The size of the ground state of a Cornell potential with a Gaussian contact term for bottomonium, from energies alone

In the continuum in three dimensions, H = −0.2∇² + V(r), in GeV and GeV⁻¹, for two quarks of mass 5, with V(r) = −0.5/r + 0.18r − 0.6e^(−r²). Without its wavefunction, bound the ground state's kinetic energy ⟨T⟩, ⟨r²⟩, ⟨1/r⟩, the density at the origin, and the polarizability α, defined by the second-order shift −½αF² under a potential Fz. Each gap is relative to the middle of its interval.

Bounds are rounded outwards (lower ones down, upper ones up), and the least transition energy Δ is rounded down. Gaps and other percentages come from the printed numbers.

Validated node counts give −0.4400745 < E < −0.4400744 for the ground state, and put the lowest p level above 0.2608376. So every dipole transition costs at least Δ = 0.700912. The Thomas–Reiche–Kuhn sum Σ(Eₙ − E)|⟨n|z|0⟩|² = 0.2 then gives ⟨r²⟩ ≤ 0.6/Δ ≤ 0.85603 and ⟨T⟩ ≥ 3Δ/4 ≥ 0.52568 (Bertlmann–Martin).

For any f, the ground-state energy E(δ) of H + δf is concave in δ, with slope ⟨f⟩ at 0. So ⟨f⟩ lies between (E(δ) − E)/δ and (E − E(−δ))/δ, which need only lower bounds on E(±δ) and the upper bound on E. A numerical wavefunction was used to choose the size of δ, but any δ gives valid bounds.

For f = T, which changes the mass:
δ | E(δ) above | lower | E(−δ) above | upper | gap
0.1 | −0.37701 | 0.630 | −0.51221 | 0.722 | 14%
0.02 | −0.426806 | 0.663 | −0.453704 | 0.682 | 2.8%
0.004 | −0.4373924 | 0.6705 | −0.4427710 | 0.6742 | 0.55%

For f = r², H − δf is unbounded below, which gives no upper bound:
δ | E(δ) above | lower
0.1 | −0.36949 | 0.705
0.02 | −0.425031 | 0.752
0.004 | −0.4370184 | 0.7640

For f = 1/r:
δ | E(δ) above | lower | E(−δ) above | upper | gap
0.05 | −0.351204 | 1.777 | −0.533204 | 1.863 | 4.7%
0.01 | −0.421964 | 1.811 | −0.458356 | 1.829 | 0.99%
0.002 | −0.4364387 | 1.8178 | −0.4437171 | 1.8214 | 0.20%

For f = V′ = 0.5/r² + 0.18 + 1.2r e^(−r²):
δ | E(δ) above | lower | E(−δ) above | upper | gap
0.01 | −0.40510 | 3.49 | −0.47793 | 3.79 | 8.2%
0.002 | −0.4328664 | 3.604 | −0.4473970 | 3.662 | 1.6%
0.0004 | −0.4386239 | 3.626 | −0.4415297 | 3.639 | 0.36%

From ⟨T⟩ ≤ 0.6742, Heisenberg's inequality gives ⟨r²⟩ ≥ 0.45/⟨T⟩ ≥ 0.66745, and its Coulomb version gives ⟨1/r⟩ ≤ √(⟨T⟩/0.2) ≤ 1.8361. The first is exact for a Gaussian and the second for an exponential. At the uncertified true values, ⟨T⟩ ≈ 0.67232, ⟨r²⟩ ≈ 0.76717 and ⟨1/r⟩ ≈ 1.8196, these two inequalities miss by 13% and 0.76%, while the sum rule misses ⟨r²⟩ by 12% and ⟨T⟩ by 22%.

Altogether 0.764 ≤ ⟨r²⟩ ≤ 0.85603. Since α = 2Σ|⟨n|z|0⟩|²/(Eₙ − E), Cauchy–Schwarz with the sum rule gives α ≥ ⟨r²⟩²/0.9 ≥ 0.64 (Kirkwood), and replacing each denominator by Δ gives α ≤ 2⟨r²⟩/(3Δ) ≤ 0.82. By Schwinger's identity, |ψ(0)|² = ⟨V′⟩/(0.8π) is between 1.4427 and 1.4480.

The same steps for other parameters, each with its own small δ:
- V = −0.5/r + 0.18r + 0.2e^(−r²) has Δ = 0.40327 and 0.3024 ≤ ⟨T⟩ ≤ 0.3933, so 1.144 ≤ ⟨r²⟩ ≤ 1.488, which miss the uncertified 1.3580 by 16% and 9.6%. Concavity gives ⟨r²⟩ ≥ 1.349, so 2.02 ≤ α ≤ 2.46.